Three qubits on a triangle with YY coupling, and one mode with bond coupling

With Pauli matrices X, Y, Z and an untruncated oscillator a, in units of a's quantum,
H = 0.5(Z₁ + Z₂) + Z₃ + Y₁Y₂ + Y₁Y₃ + Y₂Y₃ + a†a + 0.8(Y₁Y₂ − Y₂Y₃)(a + a†).
Bound the ground energy E from below, by sums of squares and by constraints on the ground state's moments.

Bounds are rounded outwards (lower ones down, upper ones up). Gaps and percentages come from the printed numbers, unless stated otherwise.

H is real and commutes with Z₁Z₂Z₃. A Ritz state with up to 16 quanta gives E ≤ −3.86624, which is S ≈ 1.28 below the uncoupled level at −2.584. Dropping the square A†A with A = 0.8(Y₁Y₂ − Y₂Y₃) + a leaves −1.28 + 0.5(Z₁ + Z₂) + Z₃ + Y₁Y₂ + Y₂Y₃ + 2.28Y₁Y₃, so E ≥ −4.5720, a gap of 0.55 S.

Any other squares A†A may be dropped too, if what remains acts on the qubits alone. Letting A combine a, a† and qubit operators of the same symmetry gives −4.0050, closing 80% of that gap. Further terms in A, the best pair first, with the runners-up in brackets:
Z₂a and Z₂a†: −3.9255, 92% closed (in their place, the pair with Y₁Z₂Y₃a would reach about −3.9297 and that with Z₁Z₃a −3.9371).
Y₁Y₃a and Y₁Y₃a†: −3.9053, 94% closed (in their place, the pair with Y₁Z₂Y₃a would reach about −3.9053 and that with Z₁a −3.9152).
iY₂X₃a and iY₂X₃a†: −3.8944, 96% closed (in their place, the pair with iZ₁X₂Y₃a would reach about −3.8944 and that with iX₁Y₂a −3.8966).
iX₂Y₃a and iX₂Y₃a†: −3.8922, 96% closed (in their place, the pair with iZ₁Y₂X₃a would reach about −3.8922 and that with Y₂Y₃a −3.8922).
Y₁Y₂Z₃a and Y₁Y₂Z₃a†: −3.8892, 97% closed (in their place, the pair with iY₁X₂a would reach about −3.8898 and that with Y₁Z₂Y₃a −3.8900).

Pruned and rounded, such a certificate is H = R + Σ Qᵢⱼvᵢ†vⱼ, with Q positive semidefinite and given by its lower triangle:
v = (iX₁Y₂, iY₁X₂, Y₁Y₂, iX₁Y₃, iY₂X₃, Y₂Y₃, Y₁Y₂Z₃, a, a†),
Q = [0.04; 0.041, 0.044; 0.171, 0.179, 0.858; −0.012, −0.012, −0.052, 0.005; −0.104, −0.109, −0.456, 0.032, 0.28; −0.071, −0.075, −0.557, 0.022, 0.191, 0.675; 0.072, 0.075, 0.218, −0.022, −0.193, 0.085, 0.221; 0.062, 0.065, 0.566, −0.019, −0.165, −0.768, −0.147, 0.889; 0.062, 0.065, 0.234, −0.019, −0.165, −0.032, 0.147, 0, 0.111].
Expanding reproduces H's terms with oscillators, here up to adjoints:
Y₁Y₂a: 0.566 + 0.234 = 0.8
Y₂Y₃a: −0.768 − 0.032 = −0.8
a†a: 0.889 + 0.111 = 1
iX₁Y₂a: −0.062 + 0.062 = 0
iY₁X₂a: −0.065 + 0.065 = 0
iX₁Y₃a: 0.019 − 0.019 = 0
iY₂X₃a: 0.165 − 0.165 = 0
Y₁Y₂Z₃a: −0.147 + 0.147 = 0
What remains is R = −2.234 + 0.158Z₁ + 0.142Z₂ + 0.182Z₃ + Y₁Y₂ − 0.082Z₁Z₂ + 0.208X₁X₃ + 1.728Y₁Y₃ − 0.144Z₁Z₃ + 1.024Y₂Y₃ − 0.15Z₂Z₃ + 0.15Y₁Z₂Y₃ + 0.104Z₁Y₂Y₃, whose lowest eigenvalue gives E ≥ −4.039. This short version closes 76% of the first gap.

Allowing every A that is linear in the oscillator is the same as minimizing ⟨H⟩ over moments of degree 2 with all ⟨A†A⟩ ≥ 0, and gives −3.8892. An eigenstate also has ⟨[H, O]⟩ = 0, which that optimum violates. Of the most violated cases, these four gain most, with shares from unrounded bounds:
[H, Y₁Y₂Z₃a] = −0.8Z₃ − 0.8iY₁X₃ + 2i(Y₁X₃a + Y₂X₃a) − i(X₁Y₂Z₃a + Y₁X₂Z₃a) − Y₁Y₂Z₃a − 1.6i(Y₁X₃a² + Y₁X₃a†a) has the mean −0.35. Imposed alone, it closes 42% of what is left.
[H, X₁X₂a] = 0.8Z₁Z₂ + 0.8iX₁Z₂Y₃ − X₁X₂a + i(X₁Y₂a + Y₁X₂a) − 2i(X₁Z₂Y₃a + Z₁X₂Y₃a) + 1.6i(X₁Z₂Y₃a² + X₁Z₂Y₃a†a) has the mean −0.35. Imposed alone, it closes 42% of what is left.
[H, Z₁Y₂Y₃a] = 0.8Z₁ + 0.8iX₁Y₃ + 2i(X₁Y₂a + X₁Y₃a) − iZ₁X₂Y₃a − 2iZ₁Y₂X₃a − Z₁Y₂Y₃a + 1.6i(X₁Y₃a² + X₁Y₃a†a) has the mean 0.29. Imposed alone, it closes 36% of what is left.
[H, X₂X₃a] = −0.8Z₂Z₃ − 0.8iY₁Z₂X₃ − X₂X₃a + 2iX₂Y₃a + iY₂X₃a − 2i(Y₁X₂Z₃a + Y₁Z₂X₃a) − 1.6i(Y₁Z₂X₃a² + Y₁Z₂X₃a†a) has the mean 0.29. Imposed alone, it closes 36% of what is left.
A ground state has ⟨O†[H, O]⟩ ≥ 0 as well, since O cannot lower its energy. One case limits the fourth moment:
O = a²: ⟨1.6(Y₁Y₂a†²a − Y₂Y₃a†²a) + 2a†²a²⟩ ≤ 0.

In the table O runs over the products whose commutator fits the degree, and ⟨Oᵢ†[H, Oⱼ]⟩ is a positive matrix. A row keeps the bound from a subset of its constraints if that came out higher.
constraints | moments | lower bound | gap/S | time
degree 2: squares | 103 | −3.8892 | 0.018 | 30 ms
and [H, O] | 103 | −3.86719 | 7.4e-4 | 40 ms
and O†[H, O] | 103 | −3.86719* | 7.4e-4 | 0.3 s
degree 4: squares alone | 251 | −3.8892 | 0.018 | 0.4 s
and O†[H, O] for O = a² | 251 | −3.8701 | 0.0030 | 0.2 s
and [H, O] | 251 | −3.86663 | 3.0e-4 | 0.3 s
and O†[H, O] | 251 | −3.86663* | 3.0e-4 | 4 s
*Proved, but the solver was too inaccurate to tell whether these constraints give more.
Squares of degree 4 alone gain nothing, as their quartic terms cannot cancel. The solver's residuals are bounded with the ground state's ‖aᵏψ‖ ≤ 1.6ᵏ, which follows from taking those powers for O.

With ⟨H⟩ held below the Ritz bound, the sixth row encloses these moments of the equal mixture of ground states:
moment | first row's optimum (uncertified) | proved
⟨Z₁⟩ | −0.250 | [−0.21, −0.19]
⟨Z₂⟩ | −0.259 | [−0.205, −0.197]
⟨Z₃⟩ | −0.391 | [−0.450, −0.445]
⟨Y₁Y₂⟩ | −0.367 | [−0.95, −0.85]
⟨Y₁Y₃⟩ | −0.900 | [−0.872, −0.869]
⟨Y₂Y₃⟩ | 0.306 | [0.75, 0.85]
⟨Y₁Y₂a⟩ | −1.416 | [−1.44, −1.41]
⟨Y₂Y₃a⟩ | 1.344 | [1.30, 1.32]
⟨a²⟩ | 2.208 | [2.18, 2.21]